Ground state of a quantum graph with one independent loop and four Dirichlet ends

The wires are AB, BC, BD, DE, DF, DG, EH, GI, GJ, JK, JO, KO of length 1; FK, EO, FO of length 2. On each, the Hamiltonian is −d²/dx². At an end marked O, ψ = 0. At the vertices A to K, ψ is continuous and its outgoing slopes add up to zero. Bound the lowest level λ₁.

Bounds are rounded outwards (lower ones down, upper ones up), and the tabulated energies are rounded up. Gaps come from the printed bounds.

The total length is 18, and cutting AB, BC, BD, EH or GI would isolate a part from O, so rearrangement onto an interval with one free end gives λ₁ ≥ π²/1296 ≥ 0.00761.

The torsion function w solves −w″ = 1. Its vertex values, named after the vertices, obey Σ(own − neighbour's)/ℓ = Σℓ/2, summed over a vertex's wires, of lengths ℓ:

2A − 2B = 1
−2A + 6B − 2C − 2D = 3
−2B + 2C = 1
−B + 4D − E − F − G = 2
−2D + 5E − 2H = 4
−2D + 4F − K = 5
−2D + 6G − 2I − 2J = 3
−2E + 2H = 1
−2G + 2I = 1
−2G + 6J − 2K = 3
−F − 2J + 5K = 4

So (A, B, C, D, E, F, G, H, I, J, K) = (3113, 2979, 3113, 2309, 1986, 1744, 1991, 2120, 2125, 1137, 1018)/268.

wire | ℓ | w, with x from the first end | maximum | ∫w | ∫w²
AB | 1 | 3113/268 − x²/2 | 11.6157 at A | 11.45 | 131.10
BC | 1 | 2979/268 + x − x²/2 | 11.6157 at C | 11.45 | 131.10
BD | 1 | 2979/268 − 2x − x²/2 | 11.12 at B | 9.95 | 99.50
DE | 1 | 2309/268 − 189x/268 − x²/2 | 8.616 at D | 8.10 | 65.67
DF | 1 | 2309/268 − 431x/268 − x²/2 | 8.616 at D | 7.64 | 58.82
DG | 1 | 2309/268 − 46x/67 − x²/2 | 8.616 at D | 8.11 | 65.82
EH | 1 | 993/134 + x − x²/2 | 7.910 at H | 7.74 | 59.99
FK | 2 | 436/67 − 95x/268 − x²/2 | 6.507 at F | 10.97 | 61.47
GI | 1 | 1991/268 + x − x²/2 | 7.929 at I | 7.76 | 60.28
GJ | 1 | 1991/268 − 180x/67 − x²/2 | 7.429 at G | 5.92 | 35.88
JK | 1 | 1137/268 + 15x/268 − x²/2 | 4.244 at x = 15/268 | 4.10 | 16.86
EO | 2 | 993/134 − 725x/268 − x²/2 | 7.410 at E | 8.08 | 41.82
FO | 2 | 436/67 − 151x/67 − x²/2 | 6.507 at F | 7.17 | 32.84
JO | 1 | 1137/268 − 1003x/268 − x²/2 | 4.243 at J | 2.20 | 6.36
KO | 1 | 509/134 − 221x/67 − x²/2 | 3.799 at K | 1.98 | 5.13

For a positive function, the least value of −w″/w is a lower bound (Barta), so λ₁ ≥ 1/max w ≥ 0.08609. As a trial state, w gives λ₁ ≤ ∫w/∫w² ≈ 112.6/872.6, at most 0.1291.

A bound on λ₂ comes from the trace of the Green function. Between vertices it is the inverse R of the conductance matrix, and 268R has the lower triangle

A: 773
B: 505 505
C: 505 505 773
D: 237 237 237 237
E: 158 158 158 158 284
F: 132 132 132 132 88 216
G: 153 153 153 153 102 92 265
H: 158 158 158 158 284 88 102 552
I: 153 153 153 153 102 92 265 102 533
J: 69 69 69 69 46 52 109 46 109 149
K: 54 54 54 54 36 64 62 36 62 70 148

Setting ψ = 0 at all vertices lowers no level, and reduces Σ1/λₙ by T = Σℓ(Rᵤᵤ + Rᵤᵥ + Rᵥᵥ)/3 = (1783 + 1783 + 979 + 679 + 585 + 655 + 1120 + 856 + 1063 + 523 + 367 + 568 + 432 + 149 + 148)/804 = 5845/402. It leaves the lowest levels π²/4 and π²/4. So 1/λ₁ ≤ T + 4/π², or λ₁ ≥ 0.06691, and 1/λ₂ ≤ T + 8/π² − 1/0.1291, or λ₂ ≥ 0.131. That barely clears 0.1291.

Grounding one more vertex (ψ = 0 there) gives a lowest level of at most λ₂. The new torsion function peaks at 5.630 for A, 4.561 for B, 5.630 for C, 3 for D, 7.493 for E, 275/36 for F, 7.326 for G, 9.351 for H, 9.340 for I, 9.651 for J and 10.23 for K. With D grounded it has A = 3, B = 5/2, C = 3, E = 5/3, F = 135/79, G = 295/158, H = 13/6, I = 187/79, J = 137/79, K = 145/79 and peaks at A and at C, so Barta gives λ₂ ≥ 0.333.

With more digits, the energy of w is 112.63/872.65 ≈ 0.12907, and its variance is 18/872.65 − 0.12907² ≈ 0.00397. Temple's bound is 0.12907 − 0.00397/(0.333 − 0.12907), so λ₁ ≥ 0.1096, above Barta's 0.08609. Each further step solves −v″ = w and replaces w by v. The table gives its energy and variance, and Temple's bound both with λ₂ ≥ 0.333 and with λ₂ ≥ 0.456, which an exact count of levels proves.

step | upper | variance | lower, with 0.333 | with 0.456 | smaller gap/upper | time so far
1 | 0.1291 | 0.00397 | 0.1096 | 0.1169 | 9.5% | <1 ms
2 | 0.124295 | 0.000112 | 0.12375 | 0.12395 | 0.28% | 3 ms
3 | 0.1239981 | 7.7×10⁻⁶ | 0.123961 | 0.123974 | 0.019% | 5 ms
4 | 0.1239768 | 5.6×10⁻⁷ | 0.1239741 | 0.1239751 | 0.0014% | 8 ms